Stacking of close-packed layers, with J₁, J₂, J₃, J₅ and K

An infinite stack of close-packed layers has each layer in position A, B or C, unlike the one below. Let σᵢ = +1 if the step to layer i is A→B, B→C or C→A, and −1 otherwise. The energy is the sum over i of w = −J₁σᵢ₋₁σᵢ − J₂σᵢ₋₂σᵢ − J₃σᵢ₋₃σᵢ − J₅σᵢ₋₅σᵢ − Kσᵢ₋₃σᵢ₋₂σᵢ₋₁σᵢ. Bound the least energy per layer, E₀, over all sequences, for (J₁, J₂, J₃, J₅, K) = (2, −1, 2, 2, −2), (−1, −1, −1, 1, −1) and (4, −6, −2, −4, −3).

Call a layer h if its two neighbours have the same position, and c otherwise. Then σ changes sign exactly at the h layers, so the letters fix every term. A sequence is a walk v → v′ on 16 states, the last four symbols, and w(x) is the cost of appending x. For any function u, u(v′) − u(v) telescopes, so E₀ ≥ min [w + u(v′) − u(v)] over all steps. Any cycle's mean cost is an upper bound, and the best u reaches the minimum mean cycle.

For (2, −1, 2, 2, −2), no step is cheaper than appending c to cchh, so E₀ ≥ −2 − 1 − 2 − 2 − 2 = −9.

v | w(c) | w(h)
cccc | −3 | 3
ccch | 3 | −3
cchc | 1 | −1
cchh | −9 | 9
chcc | 1 | −1
chch | −1 | 1
chhc | −3 | 3
chhh | −5 | 5
hccc | 1 | −1
hcch | −1 | 1
hchc | −3 | 3
hchh | −5 | 5
hhcc | −3 | 3
hhch | 3 | −3
hhhc | 1 | −1
hhhh | −9 | 9

Write the state as abde, with c = +1 and h = −1. A linear program finds the best polynomial u of each degree.
Karp's algorithm finds the cycle (ccchh) = 5H, which gives E₀ ≤ −19/5. Gaps are relative to the full range of the energy per layer, from the minimum to the maximum mean cycle, 64/5.
Degree 1, 4 coefficients: u = 2e gives E₀ ≥ −5, a gap of 9.4%.
Degree 2, 10 coefficients: u = (2a + 5d + 8e − 5ab − 3ad − 7be)/5 gives E₀ ≥ −19/5. Then no excess Δ = w + u(v′) − u(v) + 19/5 is negative:

v | u | Δ(c) | Δ(h)
cccc | 0 | 4/5 | 32/5
ccch | −2/5 | 32/5 | 0
cchc | −4/5 | 52/5 | 12/5
cchh | −6/5 | 0 | 12
chcc | 24/5 | 12/5 | 0
chch | −6/5 | 16/5 | 24/5
chhc | 4 | 0 | 0
chhh | −2 | 4/5 | 24/5
hccc | 12/5 | 12/5 | 0
hcch | 2 | 0 | 8/5
hchc | −4/5 | 32/5 | 32/5
hchh | −6/5 | 4 | 8
hhcc | 16/5 | 0 | 28/5
hhch | −14/5 | 44/5 | 12/5
hhhc | 0 | 8 | 0
hhhh | −6 | 4/5 | 64/5

Δ vanishes along cchh → chhc → hhcc → hccc → ccch → cchh, which repeats (ccchh), the polytype 5H with layers ABCAB, so E₀ = (3K − J₁ − J₂ − J₃ − 5J₅)/5 = −19/5. No other cycle ties. A cheapest fault, …(ccchh) chhccchh (ccchh)…, pays 12/5 on hhch → hchh and 4 on hchh → chhc, or 32/5 in all. Now vary J₂ alone. As E₀ is concave, certificates at the crossings and limits (not shown) prove the whole table.

a ground state | E₀ | range
(ch) = 4H | 2 + J₂ | J₂ ≤ −7
(cchch) = 15R | (3J₂ − 4)/5 | −7 ≤ J₂ ≤ −4
(ccchh) = 5H | (−20 − J₂)/5 | −4 ≤ J₂ ≤ 0
(c) = 3C | −4 − J₂ | J₂ ≥ 0

For (−1, −1, −1, 1, −1), no step is cheaper than appending h to chcc, so E₀ ≥ −1 − 1 − 1 − 1 − 1 = −5.

v | w(c) | w(h)
cccc | 3 | −3
ccch | 1 | −1
cchc | 1 | −1
cchh | −1 | 1
chcc | 5 | −5
chch | −1 | 1
chhc | −1 | 1
chhh | 1 | −1
hccc | 5 | −5
hcch | −1 | 1
hchc | −1 | 1
hchh | 1 | −1
hhcc | 3 | −3
hhch | 1 | −1
hhhc | 1 | −1
hhhh | −1 | 1

Karp's algorithm finds the cycle (cchch) = 15R, which gives E₀ ≤ −9/5. Gaps are relative to the full range, 24/5.
Degree 1, 4 coefficients: u = −e gives E₀ ≥ −3, a gap of 25%.
Degree 2, 10 coefficients: u = (2a + 6b − 8e + 5ab − 5ad − 7be − 11de)/18 gives E₀ ≥ −17/9, a gap of 1.9%.
Degree 3, 14 coefficients: u = (b − 2e + 2ab − ad − 2be − 3de + abe)/5 gives E₀ ≥ −9/5. Then no excess Δ = w + u(v′) − u(v) + 9/5 is negative:

v | u | Δ(c) | Δ(h)
cccc | −4/5 | 24/5 | 6/5
ccch | 8/5 | 2 | 0
cchc | 4/5 | 2/5 | 0
cchh | 4/5 | 0 | 6/5
chcc | −8/5 | 34/5 | 0
chch | 0 | 0 | 14/5
chhc | 0 | 4/5 | 18/5
chhh | −4/5 | 22/5 | 4/5
hccc | −8/5 | 38/5 | 0
hcch | 8/5 | 0 | 2
hchc | −4/5 | 0 | 18/5
hchh | 0 | 14/5 | 0
hhcc | 0 | 16/5 | 2/5
hhch | 4/5 | 6/5 | 0
hhhc | 4/5 | 2 | 4/5
hhhh | −4/5 | 12/5 | 14/5

Δ vanishes along chch → hchc → chcc → hcch → cchc → chch, which repeats (cchch), the polytype 15R with layers ABCACBCABACABCB, so E₀ = (3J₂ + 3J₃ − J₁ − 5J₅ − K)/5 = −9/5. No other cycle ties. A cheapest fault, …(cchch) cchcchch (cchch)…, pays 2/5 on cchc → chcc. Now vary J₂ alone.

a ground state | E₀ | range
(ch) = 4H | 1 + J₂ | J₂ ≤ −11/2
(cchch) = 15R | (3J₂ − 6)/5 | −11/2 ≤ J₂ ≤ −1/2
(cch) = 6H | (J₂ − 4)/3 | −1/2 ≤ J₂ ≤ 1/4
(ccchh) = 5H | (−6 − J₂)/5 | 1/4 ≤ J₂ ≤ 3/2
(h) = 2H | −J₂ | J₂ ≥ 3/2

For (4, −6, −2, −4, −3), no step is cheaper than appending c to chhh, so E₀ ≥ −4 − 6 + 2 − 4 − 3 = −15.

v | w(c) | w(h)
cccc | 11 | −11
ccch | −13 | 13
cchc | −7 | 7
cchh | −7 | 7
chcc | 3 | −3
chch | −5 | 5
chhc | 1 | −1
chhh | −15 | 15
hccc | 3 | −3
hcch | −5 | 5
hchc | 1 | −1
hchh | −15 | 15
hhcc | 11 | −11
hhch | −13 | 13
hhhc | −7 | 7
hhhh | −7 | 7

Karp's algorithm finds the cycle (cch) = 6H, which gives E₀ ≤ −5. Gaps are relative to the full range, 16.
Degree 1, 4 coefficients: u = e gives E₀ ≥ −13, a gap of 50%.
Degree 2, 10 coefficients: u = (3a + b + 14d + 24e − 35ab − 8ad − 38bd − 18be − 53de)/11 gives E₀ ≥ −67/11, a gap of 6.8%.
Degree 3, 14 coefficients: u = (a + 2b + 4d + 6e − 6ab − 2ad − 7bd − 3be − 9de − abd − abe + ade)/2 gives E₀ ≥ −5. Then no excess Δ = w + u(v′) − u(v) + 5 is negative:

v | u | Δ(c) | Δ(h)
cccc | −15/2 | 16 | 0
ccch | −3/2 | 0 | 16
cchc | 13/2 | 0 | 12
cchh | −7/2 | 8 | 4
chcc | 17/2 | 0 | 0
chch | 13/2 | 4 | 0
chhc | 13/2 | 0 | 0
chhh | −23/2 | 0 | 12
hccc | 1/2 | 0 | 0
hcch | 13/2 | 0 | 0
hchc | 21/2 | 4 | 0
hchh | −7/2 | 0 | 12
hhcc | 1/2 | 16 | 0
hhch | 5/2 | 0 | 12
hhhc | −3/2 | 0 | 16
hhhh | −39/2 | 16 | 12

Δ vanishes along hcch → cchc → chcc → hcch, which repeats (cch), the polytype 6H with layers ABCACB, so E₀ = (J₂ + 3J₃ + K − J₁ − J₅)/3 = −5. Other cycles, such as (ccch) = 8H, (cccch) = 10H and (chchh) = 10H, have no excess either. In all, 13 steps on 11 states lie on such cycles. The largest eigenvalue of their adjacency matrix is the root 1.3247 of x³ − x − 1, whose logarithm, 0.281, is the residual entropy per layer. Now vary J₂ alone.

a ground state | E₀ | range
(ch) = 4H | 3 + J₂ | J₂ ≤ −11
(chchh) = 10H | (3J₂ − 7)/5 | −11 ≤ J₂ ≤ −6
(cccch) = 10H | (−31 − J₂)/5 | −6 ≤ J₂ ≤ 9
(h) = 2H | 1 − J₂ | J₂ ≥ 9